Adsorption–desorption dynamics of a gas of hard rods

Each site of an infinite chain is empty (0) or holds a particle (1). There may be no pair of particles at distance 1. A configuration's weight has a factor 2 for each particle. A particle leaves at rate 1, and an empty site fills at the rate new weight/old weight. Bound the generator's gap Δ in equilibrium.

All bounds are rounded outwards (lower ones down, upper ones up). The percentage width comes from the printed bounds, as does the percentage after “at least”, which is rounded down.

Minus the generator is H = Σhᵢ, where hᵢ flips site i (the dot), and is a projector times the sum g of its two rates:
context | 0 → 1 | 1 → 0 | g
0·0 | 2 | 1 | 3
Elsewhere its value is forced.
The moves connect all fillings of 2 or more sites, so only constants are invariant.

Path coupling gives Δ ≥ κ if a one-site difference between two copies always heals faster, by κ, than it spreads. It spreads to a neighbour at the difference of that neighbour's two flip rates. The worst contexts, one for each net rate:
context | healing rate | spreading rates at offsets −1,1 | net
10·01 | 3 | 0, 0 | 3
00·01 | 3 | 2, 0 | 1
00·00 | 3 | 2, 2 | −1
So it fails.

On 2 free sites (in parentheses) between fixed ones, the nonzero blocks of H are
0(00,01,10)0: [[4,−2,−2], [−1,1,0], [−1,0,1]], eigenvalues 0, 1, 5
0(00,10)1 (and 1 more with this spectrum): [[2,−2], [−1,1]], eigenvalues 0, 3

On 3 free sites, the nonzero blocks of H are
0(000,001,010,100,101)0: [[6,−2,−2,−2,0], [−1,3,0,0,−2], [−1,0,1,0,0], [−1,0,0,3,−2], [0,−1,0,−1,2]], characteristic polynomial x(x − 3)(x³ − 12x² + 37x − 22), eigenvalues 0, 0.778, 3, 3.82, 7.40
0(000,010,100)1 (and 1 more with this spectrum): [[4,−2,−2], [−1,1,0], [−1,0,1]], eigenvalues 0, 1, 5
1(000,010)1: [[2,−2], [−1,1]], eigenvalues 0, 3

A short certificate, checked exactly, is M = 0.5{h₁,h₂} + 0.5{h₂,h₃} + {h₁,h₃} + 0.71h₁ + 1.41h₂ + 0.71h₃ ≥ 0, with h² = 3h. The anticommutators have total weight 1 at each distance up to 2, as in H², and farther terms commute and have products ≥ 0. So the translates of M add up to at most H² − 0.17H, and Δ ≥ 0.17.

The transfer matrix on 0, 1 is [[1,2], [1,0]]. From (x + 1)(x − 2) = 0 its top eigenvalue is 2, with left vector (1, 1) and right (2, 1). So P(00) = 1/3, P(01) = 1/3, P(10) = 1/3.

Upper bounds. A test function Σₓe^(ikx)uₓ gives Δ ≤ f/S, its Dirichlet form over its variance, per site. Below, [w] is 1 where the string w occurs and 0 elsewhere. For u = [0] at k = π, f sums probability × rate × |change|² over one direction of each move that contributes: (1→0) 1/3 × 1 × 1. S is the Fourier sum of the covariances at all distances. The best few distinct bounds from each length of string, with k the best multiple of π/2 or π/3 for each u:
u | mean | covariance at distance 0, 1, … | k | S | f | Δ ≤
[0] | 2/3 | 2/9, −1/9, 1/18 | π | 2/3 | 1/3 | 1/2
[00] | 1/3 | 2/9, 1/18, −1/36 | 2π/3 | 2/9 | 1/3 | 3/2
[01] | 1/3 | 2/9, −1/9, 1/18 | π | 2/3 | 1/3 | 1/2
[010] | 1/3 | 2/9, −1/9, 1/18 | π | 2/3 | 1/3 | 1/2
[101] | 1/6 | 5/36, −1/36, 1/18 | π | 5/12 | 1/2 | 6/5
[0101] | 1/6 | 5/36, −1/36, 1/18, −1/36 | π | 5/12 | 1/2 | 6/5
Optimizing u on 2, 3, 4, 7, 9 sites (1, 2, 3, 13, 34 parameters, 0.05 s) gives Δ ≤ 1/2, 0.438448, 0.438448, 0.438448, 0.438448 at k = π.

Lower bounds. Let εₘ be the least nonzero level of m consecutive terms with the worst fixed boundary. Terms more than 1 apart commute, so their products are ≥ 0, and ‖h‖ ≤ 3. Squaring the block and adding its translates, as Knabe did, then gives Δ ≥ (mεₘ − 3)/(m − 1). Gosset and Mozgunov's weights j(m + 1 − j) on the terms give (275/288)(ε₉ − 9/55) at m = 9. More flexibly, a semidefinite program makes Σᵢⱼhᵢhⱼ/(m − |i − j|) − γΣhᵢ/m + Y⊗1 − 1⊗Y ≥ 0 on the block, where Y acts on the excited states of m − 1 terms, within each class of strings that they connect. Over all translates Y cancels and only distant products are missing, so H² ≥ γH and Δ ≥ γ.
m | largest matrix | εₘ ≥ | that boundary | Knabe | Gosset–Mozgunov | unknowns in Y | γ | seconds
2 | 3 | 1 | 0…0 | none | none | 1 | fails (≈ −1.0) | <0.01
3 | 5 | 0.7783 | 0…0 | none | none | 5 | 0.245 | 0.01
4 | 8 | 0.6765 | 0…0 | none | 0.0910 | 17 | 0.438447 | 0.02
5 | 13 | 0.6122 | 0…0 | 0.0152 | 0.200 | – | not run | <0.01
6 | 21 | 0.5718 | 0…0 | 0.0861 | 0.259 | – | not run | <0.01
7 | 34 | 0.5436 | 0…0 | 0.1342 | 0.2936 | – | not run | <0.01
8 | 55 | 0.5237 | 0…0 | 0.169 | 0.315 | – | not run | <0.01
9 | 89 | 0.5089 | 0…0 | 0.197 | 0.329 | – | not run | <0.01

What mattered at m = 4. Each version of that inequality is limited by a worst block state (uncertified), whose products at distance 0, 1, … add up to about the best γ, in units of its energy. With Y = 0 it has 17, 33, 33, 17% of its energy on successive terms, whereas Y forces equal shares.
version | products by distance | γ
Y = 0 | 3.0000, −3.2577, 0.2727, ≈0 | 0.0149
no products beyond distance 1 | 3.000, −3.295 | none
full | 3.000, −2.831, 0.269, ≈0 | 0.438447

So 0.438447 ≤ Δ ≤ 0.438448, a width of under 0.001% of the upper bound. The level ε₉ exceeds Δ by at least 16%.